Seven spin-½ electrons on Haldane's sphere at 2l = 5 with Coulomb repulsion in graphene's n = 1 level, total spin 1/2

N = 7 spin-½ electrons share the 6 orbitals of one Landau level on a sphere, a finite shell with l = 5/2. That is one flux quantum below the value 2l = N − 1 of the ferromagnetic ν = 1 state. With n_m the number of pairs of angular momentum 2l − m (spin triplets for odd m, singlets otherwise), and Haldane's pseudopotentials V_m as coefficients,
H = 0.9532 n₀ + 0.7286 n₁ + 0.5984 n₂ + 0.4895 n₃ + 0.4483 n₄ + 0.4316 n₅.
These are the rounded values for 1/r (in units of e²/εℓ) in graphene's n = 1 level (equal parts of n = 0 and n = 1), with r the chord in magnetic lengths ℓ and radius √2. There is no neutralizing background. Bound the lowest energy E with total spin S = 1/2.

Bounds are rounded outwards (lower ones down, upper ones up), and the certificate's constant down. Gaps come from the printed numbers, and the shares of the excess are rounded to sum to 100%.

The 6 numbers n_m ≥ 0 sum to 21, of which S(S + 1)/2 + 3N(N − 2)/8 = 27/2 are triplets. Spread evenly over the pair states they give 14.214, the mean energy of all 210 states with S = S_z = 1/2. The best S = 1/2 vector in 36 occupation states (10 ms) gives E ≤ 13.579. Gaps to the upper bound are given as shares of the 0.635 gained below that mean.

Minimizing ⟨H⟩ over mean n_m, under conditions that every state obeys, bounds E from below. The rank-k density multipole has the square G_k = 7 + 2 Σ R_k(m) n_m ≥ 0, where the 6j symbol in R_k(m) = 6(−1)^m{5/2 5/2 5−m; 5/2 5/2 k} makes it a polynomial in x = (5 − m)(6 − m)/17.5 − 1: R₁ = x, R₂ = (105 x² + 6 x − 35)/64. The spin density gives G′_k = 21 + 2 (Σ_triplet − 3 Σ_singlet) R_k n_m ≥ 0. The five holes form h_m = n_m − (1/6) w_m ≥ 0 pairs in a channel of w_m states, so n₀ ≥ 11/6, n₁ ≥ 9/2, n₂ ≥ 7/6 and so on.
With G₁ alone, the minimum 13.406 has n₁ = 541/56, n₂ = 7.5 and n₃ = 215/56, where R₁ ≈ 0.143, −0.314, −0.657 and G₁ = 0.
With G₁ and G₂ alone, the minimum 13.530 has n₀ ≈ 2.63, n₁ ≈ 6.28, n₂ ≈ 4.87 and n₃ ≈ 7.22, where R₂ ≈ 0.357, −0.500, −0.414, 0.100 and G₁ = G₂ = 0.
Each row gives the bound, and the multipole that its minimum violates most (relative to its constant term), both from unrounded n_m.
conditions | E ≥ | gap | worst multipole | time
G_k, k ≤ 1 | 13.406 | 27% | G₂ = −8.1 | <1 ms
G_k, k ≤ 2 | 13.530 | 7.7% | G′₄ = −1.9 | <1 ms
all G_k, G′_k | 13.531 | 7.6% | all ≥ 0 | <1 ms
+ holes | 13.543 | 5.7% | all ≥ 0 | 2 ms
Onsager's choice, subtracting the potential's own multipole expansion, gives 13.483 (gap 15%).

A rounded certificate for the full linear program subtracts
0.161 G₁ + 0.0154 G₂ + 0.0009 h₄ + 0.0248 h₅ − 0.0143 (triplets − 27/2)
from H, leaving the constant −1.41500 and pair energies ≥ 0.71220. So E ≥ 21·0.71220 − 1.41500 ≥ 13.541. The best trial state's excess of 0.038 over that sits, by unrounded values, in G₂ (45%), G₁ (38%), h₅ (7%) and h₄ (4%), with the other 6% in smaller terms. The unrounded certificate, which isn't printed, proves the stronger 13.543.

For cubic O, O†O + OO† has no three-body part, so it constrains the n_m too. Its positivity for O = a†a†a† (T1: 10 blocks up to 2×2, 20 ms) gives 13.558 (gap 3.3%). Adding O = a†a†a (T2: 15 blocks up to 6×6, 40 ms) leaves the bound as it is. In all, 13.558 ≤ E ≤ 13.579, with the lower bound from the run with T1, whose own certificate isn't printed.

The mean n_m at each optimum, and the structure factor from all the unrounded n_m (uncertified):
m | x | spread evenly | linear program | + T1, T2 | best trial
0 | 0.71 | 3.93 | 2.21 | 1.84 | 1.84
1 | 0.14 | 8.10 | 7.39 | 8.99 | 9.17
2 | −0.31 | 2.50 | 4.79 | 3.59 | 3.48
3 | −0.66 | 4.50 | 5.61 | 4.01 | 3.72
4 | −0.89 | 1.07 | 0.50 | 2.07 | 2.18
5 | −1.00 | 0.90 | 0.50 | 0.50 | 0.61
G_k/7 for k = 1, …, 5, linear program: 0, 0, 1.11, 0.60, 0.50.
+ T1, T2: 0.00, 0.12, 0.43, 0.53, 0.93.
Best trial: 0.01, 0.15, 0.32, 0.58, 0.95.

The same conditions, spin by spin:
S | E ≥ | E ≤
1/2 | 13.558 | 13.579
3/2 | 13.541 | 13.612
5/2 | 13.526 | 13.680
No spin is excluded for the ground state. A Zeeman term −B S_z forces S = 5/2 when B > 0.139.